Exactly solvable pieces for the mixed-spin (1, 5/2) Heisenberg model on the two-sublattice body-centred cubic lattice

Spins 1 (A sites) and 5/2 (B sites) sit on the infinite body-centred cubic lattice. Its 3D cell has two sites (A, B), and B(−1,0,0) is B shifted by (−1,0,0) cells. Each cell's eight bonds are equivalent, with J = 1: A–B, A–B(−1,0,0), A–B(0,−1,0), A–B(0,0,−1), A–B(−1,−1,0), A–B(−1,0,−1), A–B(0,−1,−1), A–B(−1,−1,−1).
H = Σ J Sᵢ·Sⱼ counts each bond once, with ħ = 1. Bound the ground-state energy per site, e.

Decimal bounds are rounded outwards (lower ones down, upper ones up). Gaps and percentages come from the printed numbers.

Let c be the mean of ⟨S·S⟩ over the bonds. There are 4 bonds per site, so e = 4c. An operator inequality on a small piece, averaged over its symmetry copies, constrains c in any state. Minimizing e under such constraints gives a lower bound. A piece's sites are numbered as listed, and a sum of spins shares its letter with its quantum number.

Single bonds allow −7/2 ≤ c ≤ 5/2 for spins 1 and 5/2, so e ≥ −14, with the optimum c = −7/2.

Stars.
(a) On the eight-arm star {A, B, B(−1,0,0), B(0,−1,0), B(0,0,−1), B(−1,−1,0), B(−1,0,−1), B(0,−1,−1), B(−1,−1,−1)}, K = S₂+…+S₉ and T = S₁+K give S₁·K = (1/2)T(T+1) − (1/2)K(K+1) − 1, with minimum −21 at (K, T) = (20, 19) (next −20 at (19, 18), then −19 at (18, 17)). Its eight bonds give 8c ≥ −21, which the last optimum's −28 violates.
By (a), e = (1/2)(8c) ≥ −21/2, now at c = −21/8.

Complete multipartite pieces.
(b) On the complete bipartite graph of 2 + 4 sites {A, A(1,0,0), B, B(0,−1,0), B(0,0,−1), B(0,−1,−1)}, K = S₁+S₂, L = S₃+S₄+S₅+S₆ and T = K+L give K·L = (1/2)T(T+1) − (1/2)L(L+1) − (1/2)K(K+1), with minimum −22 at (K, L, T) = (2, 10, 8) (next −20 at (2, 9, 7)). Its eight bonds give 8c ≥ −22, which the last optimum's −21 satisfies.
They gain nothing, as c = −21/8 still satisfies the one inequality kept for these pieces.

Trial states give upper bounds.
Put B down and A up in every cell. Then 8 of 8 bonds are antiparallel, so c = −5/2 and e ≤ −10.
On each antiparallel bond, with i up and j down, now apply exp(−2iθ SˣᵢSʸⱼ), and write s = sin θ, u = cos θ. These gates commute, and a partner of spin S shortens a site's mean spin by u^(2S). Summing 2S over a site's partners gives m = 40 (A) and 16 (B). With g = uᵐ⁻¹, a gated bond's ⟨S·S⟩ is multiplied by gᵢgⱼ + s(gᵢ + gⱼ):
  c = −(5/2)u⁵⁴ − (5/2)su¹⁵ − (5/2)su³⁹
At s = 0.04, c ≈ −2.589949 and e ≤ −10.3597.

Each row keeps the pieces above it, except in the last column. Gaps run from the exact fractions above to the −10.3597 of the gated state, relative to its magnitude.
pieces added | inequalities kept for these pieces (the strongest for each left side) | e ≥ | gap | e ≥ from these and single bonds
single bonds | 2 | −14.0000 | 35% | −14.0000
stars | 1 | −10.5000 | 1.4% | −10.5000
complete multipartite pieces | 1 | −10.5000 | 1.4% | −11.0000
The last column also rests on:
  for complete multipartite pieces, e = (1/2)(8c) ≥ −11

So −10.5000 ≤ e ≤ −10.3597.